Quantum Max Cut on a graph with 7 vertices and 13 edges

On 7 qubits, hᵢⱼ = (1 − SWAPᵢⱼ)/2 projects on a singlet. Bound the top eigenvalue λ of Σ hᵢⱼ over the 13 edges 1–2, 1–4, 2–3, 2–4, 2–6, 3–4, 3–6, 4–5, 4–6, 4–7, 5–6, 5–7, 6–7.

Bounds are rounded outwards (lower ones down, upper ones up). Percentages come from the printed bounds, and the share of λ that the matching achieves is rounded down.

Any state's score bounds λ from below. A maximum cut, {1,3,6,7} | {2,4,5}, misses 2–4, 3–6, 4–5, 6–7, and scores 9/2 as a product state. Singlets on the matching 2–3, 4–7, 5–6 leave 1/4 on the other edges, and score 3 + 10/4 = 5.5.

From above, a star of d edges has Σh ≤ (d+1)/2, so the positive parts of 2⟨h⟩ − 1 form a fractional matching. Its dual, yᵢ + yⱼ ≥ 1 with y = 1/2 on every vertex, gives λ ≤ (13 + 3.5)/2 = 8.25.

Squares of Hermitian operators are nonnegative, and expand by h² = h and {hᵢⱼ, hᵢₖ} = (hᵢⱼ + hᵢₖ − hⱼₖ)/2.
  (2 − (h₁₂ + h₂₃ + h₂₄ + h₂₆))² = 4 − 1.5(h₁₂ + h₂₃ + h₂₄ + h₂₆) − 0.5(h₁₃ + h₁₄ + h₁₆ + h₃₄ + h₃₆ + h₄₆), weight 70
  (10 − h₁₄ − 4(h₃₄ + h₄₆) − 5(h₄₅ + h₄₇))² = 100 − 10(h₁₄ + h₃₅ + h₃₇ + h₅₆ + h₆₇) − 34(h₃₄ + h₄₆) − 40(h₄₅ + h₄₇) − 2(h₁₃ + h₁₆) − 2.5(h₁₅ + h₁₇) − 8h₃₆ − 12.5h₅₇, weight 7
  (2 − (h₃₆ + h₄₆ + h₅₆ + h₆₇))² = 4 − 1.5(h₃₆ + h₄₆ + h₅₆ + h₆₇) − 0.5(h₃₄ + h₃₅ + h₃₇ + h₄₅ + h₄₇ + h₅₇), weight 10
  (3 − 2(h₁₂ + h₁₄ + h₂₄))² = 9 − 6(h₁₂ + h₁₄ + h₂₄), weight 30
  (3 − 2(h₂₃ + h₂₆ + h₃₆))² = 9 − 6(h₂₃ + h₂₆ + h₃₆), weight 30
  (3 − 2(h₅₆ + h₅₇ + h₆₇))² = 9 − 6(h₅₆ + h₅₇ + h₆₇), weight 33
The weighted sum is ≥ 0, with constant 70×4 + 7×100 + 10×4 + 30×9 + 30×9 + 33×9 = 1857. Dropping non-edges, each coefficient of −h should reach 285:
  1–2: 70×1.5 + 30×6 = 285
  1–4: 70×0.5 + 7×10 + 30×6 = 285
  2–3: 70×1.5 + 30×6 = 285
  2–4: 70×1.5 + 30×6 = 285
  2–6: 70×1.5 + 30×6 = 285
  3–4: 70×0.5 + 7×34 + 10×0.5 = 278, short by 7
  3–6: 70×0.5 + 7×8 + 10×1.5 + 30×6 = 286
  4–5, 4–7: 7×40 + 10×0.5 = 285
  4–6: 70×0.5 + 7×34 + 10×1.5 = 288
  5–6, 6–7: 7×10 + 10×1.5 + 33×6 = 283, short by 2 each
  5–7: 7×12.5 + 10×0.5 + 33×6 = 290.5
Since h ≤ 1, λ ≤ (1857 + 11)/285 < 6.5544.

Diagonalization certifies 6.12885 ≤ λ ≤ 6.12886. Measured from the lower end, the stars are 35% off and these squares 6.9%. At level k of a hierarchy, a semidefinite program finds the best sum of squares of degree-k polynomials in Paulis or swaps:
  Pauli level 1 (16 moments): λ ≤ 7.6484, 25% off
  swap level 1 (81 moments): λ ≤ 6.2121, 1.4% off
  Pauli level 2 (81 moments): λ ≤ 6.1560, 0.44% off
  swap level 2 (141 moments, 0.6 s): λ ≤ 6.12886, <0.001% off

Uncertified ⟨h⟩ at swap level 1 (in brackets, the top eigenstate), for one edge of each symmetry class: 0.84 (0.89) on 1–2, 0.46 (0.42) on 1–4, 0.50 (0.54) on 2–3, 0.18 (0.15) on 2–4, 0.43 (0.29) on 2–6, 0.64 (0.64) on 3–4, 0.47 (0.50) on 3–6, 0.57 (0.63) on 4–5, 0.08 (0.03) on 4–6, 0.63 (0.71) on 5–6, 0.22 (0.00) on 5–7. The relaxation puts 7.512 on the 21 pairs within {1…7}, where a total spin ≥ 1/2 allows (7 − 1)(7 + 3)/8 = 7.5. That constraint alone gains almost nothing.

Total spin 7/2 scores 0. For each lower total spin S, the top eigenvalue, and its bound from swap level 1 with ⟨hS²⟩ = S(S+1)⟨h⟩ imposed:
  S = 5/2, irrep [6,1], dimension 7 − 1 = 6: 3.5; bound 3.501
  S = 3/2, irrep [5,2], dimension 21 − 7 = 14: x/2 ≈ 5.554, where x⁴ − 35x³ + 453x² − 2569x + 5388 = 0; bound 5.554
  S = 1/2, irrep [4,3], dimension 35 − 21 = 14: 6.129; bound 6.174
Only S = 1/2 has a bound reaching λ.

By the printed squares alone, the matching achieves 5.5/6.5544 ≥ 83.9% of λ.